Zero-point isotope shift between ⁶³Cu²⁸Si and ⁶⁵Cu²⁸Si

The ²Π state of ⁶³Cu²⁸Si, not rotating and with electron spin ignored, is modelled in cm⁻¹ on the whole line by

H = −1.471036 d²/dx² + V, V = 17920y² − 400y³ + 1600y⁴ − 400y⁵, y = 1 − e⁻ˣ < 1.

Here x = 1.3(r − 2.246) for a bond length r in Å, and the reduced mass 19.36689 u gives the kinetic coefficient K = 1.471036. V was fitted to B3LYP/def2-TZVPP energies from 1.99 to 2.65 Å (rms error 2 cm⁻¹ about its unrounded minimum) and made to keep a single well outside that range; the rounded numbers define H.

For ⁶⁵Cu²⁸Si (reduced mass 19.55208 u) V is the same and K = 1.457103. With E(K) the lowest eigenvalue, bound Δ = E(1.471036) − E(1.457103), and the rms spread of r in ⁶³Cu²⁸Si. All claims are about this model, not about experiment.

Bounds, including derived ones and any figure marked "at least", are rounded outwards (lower ones down, upper ones up). Percentages of Δ come from the printed bounds, and ⟨V⟩ is the printed upper bound less the kinetic energy.

Sturm's theorem gives V ≥ 17906(y − 5×10⁻⁵)² − 0.03, a Morse curve, so at each K used below

E(K) ≥ 0.99995√(17906K) − K/4 − 0.03.

This is 161.891 for ⁶³Cu²⁸Si and 161.124 for ⁶⁵Cu²⁸Si. The state exp(−px − be⁻ˣ) has kinetic energy Kp/2. For ⁶³Cu²⁸Si, p = 109.98 and b = 110.5 give 80.892270 and ⟨V⟩ ≈ 81.190198, so E ≤ 162.082468, with energy variance 0.1570. For ⁶⁵Cu²⁸Si, p = 110.48 and b = 111 give 80.490370 and ⟨V⟩ ≈ 80.824010, so E ≤ 161.314380, with energy variance 0.1628. From V ≥ 17900y² − 1, the next levels are at least 482.5 and 480.2. Temple's inequality subtracts 0.1570/320.42 and 0.1628/318.89, leaving the lower bounds 162.081978 and 161.313869.

Subtracting gives 0.57 ≤ Δ ≤ 0.96 with the Morse bound. But H is linear in K, so E(K) is concave, and the slope Δ/0.013933 lies between those of chords reaching a distance h further out on either side, to fictitious masses. Errors in E are then multiplied by 0.013933/h, while curvature costs more as h grows. With h = 0.2, the Morse formula gives E(1.671036) ≥ 172.522 and E(1.257103) ≥ 149.68, so

(172.522 − 162.082468)/0.2 ≤ Δ/0.013933 ≤ (161.31438 − 149.68)/0.2, or 0.727 ≤ Δ ≤ 0.811.

The table repeats this with three grades of bound on E, each also calculated at the fictitious masses. The last multiplies the trial state by a sextic in y (5 ms per mass), which gives [162.0823237, 162.0823238] and [161.3142278, 161.3142279] for the two real ones.

Δ from | Morse | Temple | Temple, 7 functions
subtraction | [0.57, 0.96] | [0.7675, 0.7686] | [0.7680958, 0.7680960]
h = 0.7 | [0.68, 0.90] | [0.69, 0.90] | [0.69, 0.90]
h = 0.2 | [0.727, 0.811] | [0.741, 0.799] | [0.741, 0.799]
h = 0.06 | [0.71, 0.83] | [0.758, 0.779] | [0.758, 0.779]
h = 0.01 | [0.49, 1.04] | [0.7642, 0.7720] | [0.7649, 0.7713]
h = 0.003 | [−0.2, 1.7] | [0.7636, 0.7727] | [0.7658, 0.7704]

With the Morse bound, chords at h = 0.2 narrow the width from 51% of Δ to 11%. With Temple's, subtraction (0.14% of Δ) beats the best chords (1.0%, at h = 0.01). With 7 functions, subtraction (2.6×10⁻⁵% of Δ) beats the best chords (0.60%, at h = 0.003). The table's best ends give 0.7680958 ≤ Δ ≤ 0.7680960 cm⁻¹. The harmonic rule √17920·(√1.471036 − √1.457103) = 0.770733 is too high by at least 0.0026; less the Morse term 0.013933/4 it is 0.767250, too low by at least 0.00084.

The slope dE/dK is ⟨−d²/dx²⟩. Chords to K = 1.471036 ± 0.001, with 11 functions, put it between 54.987 and 55.006, so Heisenberg's inequality gives Var x ≥ 1/(4·55.006). In the other direction, the sum rule Σₙ(Eₙ − E₀)|x₀ₙ|² = 1.471036 gives Var x ≤ 1.471036/(E₁ − E₀). From V ≥ 17900y² − 1, E₂ ≥ 801, and Lehmann's method with 10 functions proves E₁ − E₀ ≥ 322.067. Dividing by the scale 1.3 Å⁻¹, the rms spread of r in ⁶³Cu²⁸Si lies in [5.185, 5.199] pm. A grid solution has 5.193 pm, with 0.48% of the sum rule beyond n = 1 (both uncertified). The harmonic value 5.17741 pm is too low by at least 0.0075 pm.

Gaps and ratios use the printed bounds unless stated. Intermediate decimals and uncertified values are each rounded from full precision.